Pairing of 8 active protons in orbits of a spherical Nilsson potential: quasi-spin bounds

Above a frozen core, the model keeps five levels (0f5/2, 1p3/2, 1p1/2, 0g9/2, 0g7/2) at ε = 0, 0.4, 1.9, 3.3, 7.6 MeV, with room for Ω = 3, 2, 1, 5, 4 time-reversed pairs. All 8 protons are paired (seniority 0). With p_j pairs in level j, and S₊ = Σ S_j₊ creating a pair in any state,
H = 0.8 p₂ + 3.8 p₃ + 6.6 p₄ + 15.2 p₅ − G S₊S₋, G = 0.25 MeV.
Bound the lowest energy E in this sector.

Bounds are rounded outwards (lower ones down, upper ones up), and the terms that go into them to the safe side. Gaps come from the printed numbers, unless stated otherwise.

The levels are quasi-spins 3/2, 1, 1/2, 5/2, 2, with S_j₊S_j₋ = p_j(Ω_j − p_j + 1). The Fermi sea p = (3, 1, 0, 0, 0) gives E ≤ 0.8 − 0.25·(3·1 + 1·2) = −0.45. The total quasi-spin is ≤ 15/2, so its Casimir gives S₊S₋ ≤ 4·12 = 48 and E ≥ 0.8 − 0.25·48 = −11.2. The state φ that attains 48 fills each level to 4/15, and has energy (4/15)·99.2 − 12 ≤ 14.454.

Schur complement. The state φ draws 4 of 15 places without replacement, so its energy variance is (4·11/14)·[1157.68/15 − (99.2/15)²] ≤ 105.105. Orthogonal to φ the quasi-spin is ≤ 13/2, so S₊S₋ ≤ 3·11 and H ≥ 0.8 − 0.25·33 = −7.45. With φ's energy rounded down, the lower root of (14.4533 − E)(−7.45 − E) = 105.105 gives E ≥ −11.500.

Pair vibrations (RPA). Close the lowest two levels, with five pairs and energy 1.6. Let b = S_j₋/√Ω_j above and S_j₊/√Ω_j below. Then b†b is at most the number of excitations and [b, b†] ≤ 1, so Bogoliubov's sum of squares for true bosons, if stable, still bounds H from below. Give the bosons the coupling 0.2, and bound the other 0.05 of G by the Casimir. The modes solve
3/z + 2/(z − 0.8) + 1/(3.8 − z) + 5/(6.6 − z) + 4/(15.2 − z) = 1/0.2.
At z = 2.078 the left side is at most 1.44370 + 1.56495 + 0.58073 + 1.10571 + 0.30484 < 1/0.2, so this chemical potential is stable, and the roots below that are ≤ 0.3646 and 2.078. Their shifts from the closed levels give the zero-point energy, and the missing pair counts at the chemical potential, so E ≥ 1.6 − 2.078 − (0.3646 − 0) − (2.078 − 0.8) − 0.05·48 ≥ −4.521.

Cauchy–Schwarz. With weights w = 0.36, 0.28, 0.08, 0.21, 0.07 of sum 1, S₊S₋ ≤ Σ S_j₊S_j₋/w_j, so H ≥ Σ f_j(p_j) with convex f_j:
f₁ = −(0.25/0.36) p(4 − p), increments −2.083, −0.694, 0.694
f₂ = 0.8 p − (0.25/0.28) p(3 − p), increments −0.986, 0.800
f₃ = 3.8 p − (0.25/0.08) p(2 − p), increments 0.675
f₄ = 6.6 p − (0.25/0.21) p(6 − p), increments 0.648, 3.029, 5.410, 7.790, 10.171
f₅ = 15.2 p − (0.25/0.07) p(5 − p), increments 0.914, 8.057, 15.200, 22.343
The 4 smallest increments end at 0.648 (next: 0.675) and give p = (2, 1, 0, 1, 0), so E ≥ −2.7778 − 0.9858 + 0 + 0.6476 + 0 ≥ −3.116.

Barta. No off-diagonal element of H is positive, so E is at least the least local energy Hψ/ψ of any ψ > 0. With the amplitude Π x_j^p_j on each placement of the 4 pairs, Hψ/ψ = Σ 2ε_j p_j − G[4 + (Σ p_j/x_j)(Σ (Ω_j − p_j) x_j)]. For x = 1, 0.628, 0.249, 0.184, 0.0868, the five lowest of the 49 fillings p and the highest are
(0, 0, 0, 0, 4): 60.8 − 0.25·(4 + (10000/217)·5.425) ≥ −2.700
(3, 1, 0, 0, 0): 0.8 − 0.25·(4 + 4.5924·2.1442) ≥ −2.662
(2, 2, 0, 0, 0): 1.6 − 0.25·(4 + 5.1848·2.5162) ≥ −2.662
(0, 0, 1, 3, 0): 23.6 − 0.25·(4 + 20.3205·4.9712) ≥ −2.655
(0, 0, 1, 0, 3): 49.4 − 0.25·(4 + 38.5783·5.2628) ≥ −2.358
(2, 0, 0, 0, 2): 30.4 − 0.25·(4 + 25.0415·3.5986) ≥ 6.871
So E ≥ −2.700.

The projected BCS state (S₁₊ + 0.69 S₂₊ + 0.19 S₃₊ + 0.11 S₄₊ + 0.045 S₅₊)⁴|0⟩/4! has a squared norm of about 2.13, the t⁴ coefficient of (1 + t)³ (1 + 0.4761 t)² (1 + 0.0361 t) (1 + 0.0121 t)⁵ (1 + 0.002025 t)⁴. It has ⟨p⟩ ≈ 2.45, 1.30, 0.0839, 0.145, 0.0196 and, from unrounded values, Σ 2ε_j⟨p_j⟩ ≤ 2.61147 and ⟨S₊S₋⟩ ≥ 17.78199, so E ≤ 2.61147 − 0.25·17.78199 ≤ −1.8340. Barta's least and greatest local energies Hψ/ψ for a converged ψ > 0 (49 components, 20 ms) give −1.8521 ≤ E ≤ −1.8520, with ⟨p⟩ ≈ 2.48, 1.28, 0.0839, 0.140, 0.0203. That upper bound is a gain of 1.402 MeV on the sea, of which this projected state misses 1.3%.

The column G = 0.25 gives the gap from each lower bound above to −1.8520, as a share of that gain. The other two use their own gains, and retuned, unrounded bounds.
method | G = 0.0625 | G = 0.25 | G = 1 | time
Casimir | 3980% | 667% | 83% | <1 ms
Schur | 8172% | 688% | 45% | <1 ms
bosons | 166% | 190% | 54% | 90 ms
Cauchy–Schwarz | 454% | 90% | 49% | 60 ms
Barta | 168% | 60% | 4.8% | 30 ms